Bose–Bose mixture on the stacked honeycomb lattice at filling 1/2 + 1/2

Each site of the infinite stacked honeycomb lattice (honeycomb layers directly above one another) holds any number of bosons a and b, with n = n_a + n_b. A site has 3 in-plane bonds and 2 interlayer bonds.
H = −Σ_in-plane K_ij − 2 Σ_interlayer K_ij + Σ u_i, with K_ij = a_i†a_j + ½b_i†b_j + h.c. and u = 4n_a(n_a − 1) + 4n_b(n_b − 1) + 6n_a n_b.
Bound e, the lowest energy per site at mean density ⟨n_a⟩ = 1/2 and ⟨n_b⟩ = 1/2.

Bounds and percentage ranges are rounded outwards (lower ends down, upper ends up). Gaps and other percentages come from the printed numbers.

Anderson's bound writes H as a sum of overlapping cluster Hamiltonians h, each at least its lowest level. A chemical potential handles the density: replacing u by v = u + 1.4n_a − 1.3n_b shifts e by 0.05. Each h conserves N = Σ n, so small N can be diagonalized (levels at or near the minimum are rounded down, to certified floors). For the tail of large N, h is bounded by a sum of one-site floors, since K_ij ≤ κ_i + κ_j with κ = n_a + ½n_b, and minimizing over the composition gives u ≥ (7/2)n² − 4n. Of the coefficients of n_a and n_b, the lower is used for n.
An in-plane bond has h = −K₁₂ + (1/7)(v₁ + v₂). On |a, b⟩, |ab, 0⟩ (symmetrized) it is [1/70, −3/2; −3/2, 61/70]. For N = 0…4 the lowest levels, with their (N_a, N_b), are 0, −0.8 (1, 0), −1.1172 (1, 1), −1.011 (2, 1), −0.417 (2, 2). For whole n the floor is 0.5n² − (48/35)n ≥ n − 96/35 on each end, so h ≥ N − 192/35, which is at least −0.4858 from N = 5 on.
An interlayer bond has 2 times the h of an in-plane bond.
So e ≥ −0.05 + 3/2 × (−1.1172) − 2.2344 ≥ −3.961.

Trial states bound e from above. The best Gutzwiller product of one-site states that was found has probabilities P(0), P(1), … ≈ 0.237, 0.548, 0.194, 0.020, 0.001, <0.001, … with |⟨a⟩| = 0.67 and |⟨b⟩| = 0.64. From its unrounded amplitudes, on-site energy 1.7721 and hopping −4.627 give e ≤ −2.854. Products of clusters of 2 sites, holding 1/2 of the interlayer bonds, give −2.882. Those of 3 sites, holding 2/3 of the interlayer bonds, give −2.893.

In the table, a cluster's bonds first have equal weights within a class, each with its share of its ends. Then each u, n_a, n_b and bond gets its own weight. The chemical potential is optimized for every entry. Sectors up to the listed N are certified one by one, on symmetric states, which hold the lowest level by Perron–Frobenius. Gaps from the reweighted bounds to −2.893 are relative to T = 4.63, the size of the hopping energy in the cluster product.
clusters | sites | N ≤ | states in the largest sector | e ≥ (equal) | e ≥ (reweighted) | gap | seconds
bonds | 2, 2 | 18 | 50 | −3.961 | −3.961 | 23% | 1
pairs of adjacent bonds of one class | 3, 3 | 8 | 117 | −3.534 | −3.517 | 13% | 0.9
4-rings | 4 | 10 | 784 | −3.390 | −3.390 | 11% | 0.9

At the optimum the 4-site cluster has N = 4, and P(n) ≈ 0.209, 0.592, 0.188, 0.011, <0.001, …, against 0.233, 0.554, 0.193, 0.019, 0.001, <0.001, … in the cluster product. Thus −3.390 ≤ e ≤ −2.893, and the Gutzwiller bound is too high by 0.84% to 12% of T.

With the hopping scaled by s, using reweighted 4-rings:
s | e ≥ | Gutzwiller e ≤
1/4 | −0.292 | −0.021
1/2 | −1.123 | −0.715
3/4 | −2.210 | −1.730
5/4 | −4.613 | −4.033
3/2 | −5.859 | −5.245
2 | −8.392 | −7.725
As e is concave in s, the true hopping energy at s = 1 is at least (−8.392 + 2.893)/1 = −5.499 and at most (−2.893 + 1.123)/0.5 = −3.54.